Bounds on Li₃⁷⁺ (line, R = 1.5 bohr) carried over from other molecules

Two electrons move in the continuum around fixed nuclei: Li(1), Li(2) and Li(3) lie on a line in that order, with spacing R, where R = 1.5. In atomic units Ĥ = h₁ + h₂ + 1/r₁₂, with h = −∇²/2 − 3/r_Li(1) − 3/r_Li(2) − 3/r_Li(3). Energies omit the nuclear repulsion, 2·9/1.5 + 9/3 = 15. The point group is D∞h, of whose rotations about the z axis only multiples of 45° are used to sort the states. How well do certified results for other charges and sizes bound the energy E of its lowest singlet and triplet, with no new integral?

Bounds are rounded outwards (lower ones down, upper ones up), with L/κ and its weighted sum rounded down. Percentages come from the printed numbers.

Let another molecule have the certified lower bound L, and fit on some of these centres when enlarged κ times. Scaling gives κT − ΣZ/r + 1/r₁₂ ≥ L/κ with its charges Z, where T is the kinetic energy. Averaging over equivalent placings shares those charges out. From a library of solved molecules of comparable charge and size, a linear program picks some, with weights w that use no more repulsion than Ĥ has (Σw ≤ 1), and leave a share t = 1 − Σwκ ≥ 0 of T. If charges totalling z are still missing, they and tT are bounded like a hydrogenic atom, which costs z²/t for singlets and 5z²/(8t) for triplets. Then E is at least Σ wL/κ less that cost. Each row names a molecule, its charges and the centres that it is put on, and κ is the first two centres' distance here over that in the molecule (rounded up if irrational).

singlets of diatomics | L | κ | Z at Li(1) | Z at Li(2) | L/κ | w
Li₂⁴⁺ (3, 3) on Li(1), Li(2) | −10.670 | 1.5/3 = 0.5 | 1.5 | 3 | −21.340 | 2/7
C₂¹⁰⁺ (6, 6) on Li(1), Li(2) | −44.857 | 1.5/1.25 = 1.2 | 3 | 6 | −37.381 | 5/14
N₂¹²⁺ (7, 7) on Li(1), Li(3) | −57.682 | 3/1.5 = 2 | 7 | 0 | −28.841 | 3/14
weighted sum |  | 1 | 3 | 3 | −25.6278 | 6/7

No charge is missing, so E ≥ −25.6278.

singlets of up to three centres | L | κ | Z at Li(1) | Z at Li(2) | L/κ | w
He₃⁴⁺ (2, 2, 2) on Li(1), Li(2), Li(3) | −7.305 | 1.5/2 = 0.75 | 2 | 2 | −9.740 | 2/3
B₃¹³⁺ (5, 5, 5) on Li(1), Li(2), Li(3) | −42.865 | 1.5/1 = 1.5 | 5 | 5 | −28.577 | 1/3
weighted sum |  | 1 | 3 | 3 | −16.0190 | 1

No charge is missing, so E ≥ −16.0190. From above, the library's best singlet trial function for this shape, that of Be₃¹⁰⁺ (4, 4, 4) on Li(1), Li(2), Li(3), with κ = 1.2, has T ≤ 13.359, 1/r₁₂ ≤ 1.377 and Σ1/r ≥ 2.408 at Li(1)/Li(3) and 5.651 at Li(2), so E ≤ 13.359/1.2² + (1.377 − 6·2.408 − 3·5.651)/1.2 ≤ −15.742.

triplets of diatomics | L | κ | Z at Li(1) | Z at Li(2) | L/κ | w
Li₂⁴⁺ (3, 3) on Li(1), Li(2) | −10.670 | 1.5/3 = 0.5 | 1.5 | 3 | −21.340 | 2/7
C₂¹⁰⁺ (6, 6) on Li(1), Li(2) | −44.837 | 1.5/1.25 = 1.2 | 3 | 6 | −37.365 | 5/14
N₂¹²⁺ (7, 7) on Li(1), Li(3) | −57.681 | 3/1.5 = 2 | 7 | 0 | −28.841 | 3/14
weighted sum |  | 1 | 3 | 3 | −25.6220 | 6/7

No charge is missing, so E ≥ −25.6220.

triplets of up to three centres | L | κ | Z at Li(1) | Z at Li(2) | L/κ | w
He₃⁴⁺ (2, 2, 2) on Li(1), Li(2), Li(3) | −7.153 | 1.5/2 = 0.75 | 2 | 2 | −9.538 | 2/3
B₃¹³⁺ (5, 5, 5) on Li(1), Li(2), Li(3) | −41.816 | 1.5/1 = 1.5 | 5 | 5 | −27.878 | 1/3
weighted sum |  | 1 | 3 | 3 | −15.6514 | 1

No charge is missing, so E ≥ −15.6514. From above, the library's best triplet trial function for this shape, that of Be₃¹⁰⁺ (4, 4, 4) on Li(1), Li(2), Li(3), with κ = 1.2, has T ≤ 15.235, 1/r₁₂ ≤ 0.762 and Σ1/r ≥ 3.119 at Li(1)/Li(3) and 4.413 at Li(2), so E ≤ 15.235/1.2² + (0.762 − 6·3.119 − 3·4.413)/1.2 ≤ −15.412.

Solving this system directly shows the losses. In brackets is each bound's distance from the direct upper bound, relative to the ionization energy (the ion's ground energy, from a separate trial function, less this level's upper bound: −8.588 + 15.871 = 7.283 for ¹Σg⁺, −8.588 + 15.530 = 6.942 for ³Σu⁺):

spin | direct enclosure | direct, without electron repulsion | carried lower bounds | carried upper bound
singlet | [−15.871173, −15.871023] | −17.192 (18%) | −25.6278 (134%), −16.0190 (2.0%) | −15.742 (1.8%)
triplet | [−15.5307463, −15.5306808] | −16.166 (9.2%) | −25.6220 (145%), −15.6514 (1.7%) | −15.412 (1.7%)

The carried bounds alone put the triplet at least 0.0906 above the singlet.